Weighted cluster bounds for the spinless t–V model on a two-dimensional net with 8-rings and three sites per cell at n = 4/9

Spinless fermions move on an infinite two-dimensional lattice with sites A, B and C in each cell. Each cell's bonds, with the far end's cell offset in brackets, are of three types:
  α: A–B, C–A(0,1)
  β: B–C
  γ: A–A(1,1)
Coordination numbers are 4 for A, and 2 for B and C.

  H = Σ_bonds [−t T_ij + V n_i n_j],

with T_ij = c†_i c_j + h.c. and n_i = c†_i c_i. Here t = 1 and V = −1. There are n = 4/9 fermions per site, or 4/3 per cell, and e is the ground-state energy per site. How well do clusters of 2 to 14 sites bound e from below?

Bounds are rounded outwards (lower ones down, upper ones up), and levels are rounded down unless marked “about”. Unless stated otherwise, gaps and percentages come from the printed numbers.

Single bonds. Sharing each site's terms equally among its bonds writes H − μ Σ n_i, with μ = −2, as a sum of two-site operators h.
  α, 2 per cell (1 = A, 2 = B): h = −T_12 − n_1 n_2 + 0.5 n_1 + n_2. With N = 0 to 2 fermions the lowest levels are 0, 0.75 − 0.25√17 ≥ −0.2808 and 0.5.
  β, 1 per cell (1 = B, 2 = C): h = −T_12 − n_1 n_2 + (n_1 + n_2). The levels are 0, 0 and 1.
  γ, 1 per cell (1 = A, 2 = A): h = −T_12 − n_1 n_2 + 0.5(n_1 + n_2). The levels are 0, −0.5 and 0.
A cell has ⟨Σ n_i⟩ = 4/3, so e ≥ [2 × (−0.2808) + 0 − 0.5 − 2 × 4/3]/3 ≥ −1.2428.

Upper bounds come from trial states. Uncorrelated sites, filled at random, have energy −64/243. A Hartree–Fock state with about equal densities on equivalent sites gives e ≤ −0.8902. Separate strips holding 11/12 of the bonds, in matrix-product states of bond dimension 50, give e ≤ −0.8711. A gap is the distance from a lower bound to −0.8902, relative to the energy −64/243 + 0.8902 ≈ 0.6268 gained over the uncorrelated sites.

Anderson's clusters. Averaging a ground state over the lattice's symmetries keeps its energy and gives equivalent terms equal means. The equivalent sites are B ~ C. So if a cluster operator h has the same total coefficient, for each type of term, as one cell of H − μ Σ n_i, then 3e − (4/3)μ = ⟨h⟩, which is at least the lowest level λ of h over all sectors of particle number. Each bound has its own best μ, and a cluster's means refer to a mixture of the lowest states of h with the right density. Several clusters (I, II, …) may share h, and then their λ add. In equal sharing, each of them counts once for every symmetric copy that it has per cell. The table gives the lower bound on e when each total is shared equally, and when the shares are optimized. Sites are named by position, so B10 is site B of cell (1,0).
row | sites | shape | bonds | largest sector | equal weights | optimized | gap | seconds
(a) | A00 B00 C00; A00 B00 A11 | path; path | 1α 1β; 1α 1γ | 3 | −1.1117 | −1.0684 | 28% | <0.1
(b) | A00 B00 C00 A11 | path | 1α 1β 1γ | 6 | −1.1171 | −1.0612 | 27% | <0.1
(c) | A00 B00 C00 A11 B11 | path | 2α 1β 1γ | 10 | −1.0655 | −1.0395 | 24% | <0.1
(d) | A00 B00 C00 A01 A11 | path | 2α 1β 1γ | 10 | −1.0486 | −1.0371 | 23% | <0.1
(e) | A00 B00 C00 A11 B11 C11 | path | 2α 2β 1γ | 20 | −1.0779 | −1.0301 | 22% | <0.1
(f) | A00 B10 C10 A11 B11 A22 | tree | 2α 1β 2γ | 20 | −1.0212 | −0.9496 | 9.5% | <0.1
(g) | A00 B00 C00 A01 A11 B11 C11 | path | 3α 2β 1γ | 35 | −1.0669 | −1.0253 | 22% | 0.1
(h) | A00 B10 C10 A11 B11 C11 A22 | tree | 2α 2β 2γ | 35 | −1.0415 | −0.9448 | 8.7% | 0.1
(i) | A00 B00 C00 A01 A11 B11 C11 A12 | 8-ring | 4α 2β 2γ | 70 | −0.9959 | −0.9959 | 17% | <0.1
(j) | A00 A10 B10 C10 A11 B11 C11 A22 | tree | 3α 2β 2γ | 70 | −0.9950 | −0.9393 | 7.8% | 0.2
(k) | A00 B00 C00 A01 B01 A11 B11 C11 A12 | 8-ring, one dangling site | 5α 2β 2γ | 126 | −1.0032 | −0.9726 | 13% | 0.2
(l) | A00 A10 B10 C10 A11 B11 C11 A12 A22 | tree | 4α 2β 2γ | 126 | −0.9926 | −0.9374 | 7.5% | 0.2
(m) | A00 B00 C00 A01 B01 A11 B11 C11 A12 B12 | 8-ring, two dangling sites | 6α 2β 2γ | 252 | −1.0197 | −0.9679 | 12% | 0.3
(n) | A00 B00 C00 A01 C10 A11 B11 C11 A12 A22 | 8-ring, two dangling sites | 5α 2β 3γ | 252 | −1.0031 | −0.9409 | 8.1% | 0.6
(o) | A00 B00 C00 A01 A11 B11 C11 A12 A22 B22 C22 A23 | two 8-rings | 6α 3β 4γ | 924 | −0.9789 | −0.9715 | 13% | 0.7
(p) | A00 A10 B10 C10 A11 B11 A21 B21 C21 A22 B22 A33 | 8-ring, four dangling sites | 6α 2β 4γ | 924 | −1.0222 | −0.9354 | 7.2% | 0.9
(q) | A00 B00 C00 A01 C10 A11 B11 C11 A12 B12 A22 B22 C22 A23 | two 8-rings, two dangling sites | 8α 3β 4γ | 3432 | −0.9877 | −0.9343 | 7.0% | 3
With equal weights (b), (e), (g), (h), (k), (m), (n), (p) and (q) each lose to some smaller cluster. Optimized, (f) with 6 sites beats every equal-weight row. At equal size, optimized (j) beats (i), (l) beats (k) and (p) beats (o) despite having fewer bonds.

Number the sites as listed, from 1. Row (a) has bonds α 12, β 23 in I and α 12, γ 13 in II. Its optimized weights, at μ = −1.37, round to
  h on I = −T_12 − T_23 − 1.07 n_1 n_2 − n_2 n_3 + 0.28 n_1 + 1.45 n_2 + 0.58 n_3.
  h on II = −T_12 − T_13 − 0.93 n_1 n_2 − n_1 n_3 + 0.7 n_1 + 0.39 n_3 + 0.71 n_2.
With 0, 1, 2, … fermions the lowest levels are about 0.00, −0.578, −0.574, 0.24 on I; 0.00, −0.801, −0.802, −0.13 on II. The proved minima give e ≥ [−0.5784 − 0.8017 − 1.37 × 4/3]/3 ≥ −1.0690. A separate certificate, not shown, has less rounded coefficients, and its own minima over all particle numbers give −1.0684.

Row (e) has bonds α 12 45, β 23 56, γ 14. Its optimized weights, at μ = −1.48, round to
  h = −2(T_12 + T_45)/2 − (T_23 + T_56)/2 − T_14 − 2(n_1 n_2 + n_4 n_5)/2 − (n_2 n_3 + n_5 n_6)/2 − n_1 n_4 + 1.48(n_1 + n_4)/2 + 2.27(n_2 + n_5)/2 + 0.69(n_3 + n_6)/2.
The levels are about 0.00, −0.83, −1.116, −1.118, −0.92, −0.38, 0.44. The proved minimum gives e ≥ [−1.1176 − 1.48 × 4/3]/3 ≥ −1.0304. A separate certificate with less rounded coefficients gives −1.0301.

Row (f) has bonds α 34 45, β 23, γ 14 46. Its optimized weights, at μ = −1.59, round to
  h = −1.25 T_34 − 0.75 T_45 − T_23 − (T_14 + T_46)/2 − 1.37 n_3 n_4 − 0.63 n_4 n_5 − n_2 n_3 − (n_1 n_4 + n_4 n_6)/2 + 0.55(n_1 + n_6)/2 + 1.04 n_4 + 0.85 n_2 + 1.89 n_3 + 0.44 n_5.
The levels are about 0.00, −0.728, −0.729, −0.729, −0.729, −0.29, 0.77. The proved minimum gives e ≥ [−0.7295 − 1.59 × 4/3]/3 ≥ −0.9499. A separate certificate with less rounded coefficients gives −0.9496.

Row (l) has bonds α 23 45 56 78, β 34 67, γ 15 59. In its certificate, at μ = −1.5, h is the sum over rows of the coefficient times the average of the operators.
operators | equal share | mean at equal shares (uncertified) | optimized coefficient, rounded
T_ij on α bonds, total −2:
  T_23, T_78 | 1/2 | 0.71 | −0.25
  T_45, T_56 | 1/2 | 0.41 | −1.75
n_i n_j on α bonds, total −2:
  n_2 n_3, n_7 n_8 | 1/2 | 0.03 | −0.41
  n_4 n_5, n_5 n_6 | 1/2 | 0.23 | −1.59
n_i on A, total 1.5:
  n_1, n_9 | 2/5 | 0.72 | 0.57
  n_2, n_8 | 2/5 | 0.39 | 0.1
  n_5 | 1/5 | 0.72 | 0.83
n_i on B and C, total 3:
  n_3, n_7 | 1/2 | 0.39 | 1.06
  n_4, n_6 | 1/2 | 0.35 | 1.94
The terms that leave no choice add −(T_34 + T_67)/2 − (T_15 + T_59)/2 − (n_3 n_4 + n_6 n_7)/2 − (n_1 n_5 + n_5 n_9)/2.
The levels are about 0.00, −0.71, −0.771, −0.811, −0.803, −0.812, −0.815, −0.62, −0.23, 0.50. The proved minimum gives e ≥ [−0.8148 − 1.5 × 4/3]/3 ≥ −0.9383. A separate certificate with less rounded coefficients gives −0.9374. Equal weights let ⟨n_5⟩ exceed ⟨n_2⟩ by 0.33, and the optimum brings both to about 0.60.

Reweighting (l) gains 0.0552, or 54% of its gap at equal weights. By the unrounded bounds of separate runs, reweighting only n_i gives 41% of that gain, only T_ij gives 40% and only n_i n_j gives 40%. Reweighting all but n_i gives 76%, all but T_ij gives 76% and all but n_i n_j gives 97%.

The gap 0.0472 of (l) splits among the terms of H by the difference of their uncertified means:
term | coefficient per site | mean in the bound | in the best trial state | part of the gap
T_ij on α bonds | −2/3 | 0.524 | 0.515 | 0.006
T_ij on β bonds | −1/3 | 0.623 | 0.595 | 0.009
T_ij on γ bonds | −1/3 | 0.410 | 0.363 | 0.016
n_i n_j on α bonds | −2/3 | 0.171 | 0.154 | 0.011
n_i n_j on β bonds | −1/3 | 0.049 | 0.045 | 0.001
n_i n_j on γ bonds | −1/3 | 0.341 | 0.329 | 0.004

Result: −0.9343 ≤ e ≤ −0.8902, a gap of 7.0%. The lower bound comes from row (q), by a separate certificate that is not shown.